Local energies of the spin-½ Heisenberg bond-alternating chain with a staggered field along z

Each cell n ∈ ℤ has spins aₙ and bₙ of length ½ (ħ = 1), and

H = Σₙ [aₙ·bₙ + 1.5 bₙ·aₙ₊₁ + 0.5 aᶻₙ − 0.5 bᶻₙ].

Bound the ground-state energy per cell, e, by Barta's inequality with Jastrow functions.

Bounds are rounded outwards (lower ones down, upper ones and ⟨H⟩ up), but a fraction's decimal after ≈ is rounded to the nearest. Gaps come from the printed bounds.

Turning every aₙ by π about z leaves no positive off-diagonal element. The ground state is then nonnegative, so for any ψ > 0, e is an average of the local energy Hψ/ψ per cell over configurations, and at least its minimum. A pattern lists the sites in the order a₁, b₁, a₂, … and repeats.

For ψ = 1 the local energy is 0.625 on ↑↑, −1.375 on ↑↓, −2.375 on ↓↑, −0.375 on ↑↑↑↓ and −25/24 on ↑↑↓↑↑↓, and a search of all patterns finds nothing lower than −2.375.

For ψ = Πₙ u^(bᶻₙ), lowering aᶻₙ and raising bᶻₙ multiplies ψ by u; lowering bᶻₙ and raising aᶻₙ₊₁, by u⁻¹.

pattern | local energy | at u = 16/11
↑↑ | 0.625 | 0.6250
↑↓ | −0.125 − 1.25u | −1.9432
↓↑ | −1.125 − 1.25u⁻¹ | −1.9844
↑↑↑↓ | 0.25 − 0.625u | −0.6591
↑↑↓↑↓↓ | −11/24 − (2/3)u⁻¹ − 0.25u | −1.2803

Each piece of the local energy depends on at most two consecutive spins, so a configuration is a path through overlapping words, and the lowest is a cycle. The table shows a few, including the lowest from a search of them all, the pattern ↓↑, so e ≥ −127/64 ≈ −1.9844.

For ψ = Πₙ u^(bᶻₙ) v^(2 aᶻₙbᶻₙ) w^(2 bᶻₙaᶻₙ₊₁), lowering aᶻₙ and raising bᶻₙ multiplies ψ by u w^(−2bᶻₙ₋₁ + 2aᶻₙ₊₁); lowering bᶻₙ and raising aᶻₙ₊₁, by u⁻¹ v^(−2aᶻₙ + 2bᶻₙ₊₁).

pattern | local energy | at u = 7/4, v = 4/5, w = 3/5
↑↑ | 0.625 | 0.6250
↑↓ | −0.125 − 0.5uw² − 0.75uv² | −1.2800
↓↑ | −1.125 − 0.5u⁻¹w² − 0.75u⁻¹v² | −1.5021
↑↑↑↓ | 0.25 − 0.625u | −0.8438
↑↑↓↓ | −0.125 − 0.375(u⁻¹v⁻² + uv⁻²) | −1.4852
↑↓↓↑ | 0.125 − 0.25(u⁻¹w⁻² + uw⁻²) | −1.4871

With words of four spins, the search finds no cycle below the pattern ↓↑, so e ≥ −2103/1400 ≈ −1.5021.

A matrix-product state of bond dimension 16 gives e ≤ −1.45566. Each row below optimizes one factor for every product of z components of its type, but for the conserved total, whose factor affects only ⟨H⟩ and is tuned for that. Distances count places in the order above. The factors printed above were simplified, so a row of the same type can do better. A gap is the distance to −1.45566 as a fraction of |e| ≈ 1.45566.

products | factors | e ≥ | gap | some lowest patterns | ⟨H⟩ in ψ | time without ⟨H⟩
one site | 1 | −1.972 | 35% | ↑↓, ↓↑ | −0.721 | 0.01 s
pairs, distance ≤ 1 | 3 | −1.485 | 2.0% | ↑↓, ↓↑, ↑↑↓↓ | −1.178 | 0.01 s
pairs, distance ≤ 2 | 5 | −1.485 | 2.0% | ↑↓, ↓↑, ↑↑↓↓ | −0.996 | 0.02 s
pairs, distance ≤ 3 | 7 | −1.471 | 1.1% | ↑↓, ↓↑, ↑↑↓↓ | −1.235 | 0.03 s
pairs, distance ≤ 4 | 9 | −1.471 | 1.1% | ↑↓, ↓↑, ↑↑↓↓ | −1.229 | 0.04 s
pairs, distance ≤ 5 | 11 | −1.468 | 0.85% | ↑↓, ↓↑, ↑↑↓↑↓↓ | −1.294 | 0.2 s
pairs, distance ≤ 6 | 13 | −1.468 | 0.85% | ↑↓, ↓↑, ↑↑↓↑↓↓ | not computed | 0.6 s
degree ≤ 4, distance ≤ 2 | 7 | −1.485 | 2.0% | ↑↓, ↓↑, ↑↑↓↓ | −1.153 | 0.02 s
degree ≤ 4, distance ≤ 3 | 15 | −1.4589 | 0.22% | ↑↓, ↓↑, ↑↑↓↓ | −1.338 | 0.05 s

So local energies and that state give −1.4589 ≤ e ≤ −1.45566. The lower bound comes from the optimized factors of the row “degree ≤ 4, distance ≤ 3”, by a separate certificate that is not printed. For comparison, locally translation-invariant density matrices on eight spins give e ≥ −1.45611 (0.3 s), a gap of 0.00045, which is 7.2 times narrower than the 0.00324 of local energies. Altogether, with those density matrices, −1.45611 ≤ e ≤ −1.45566.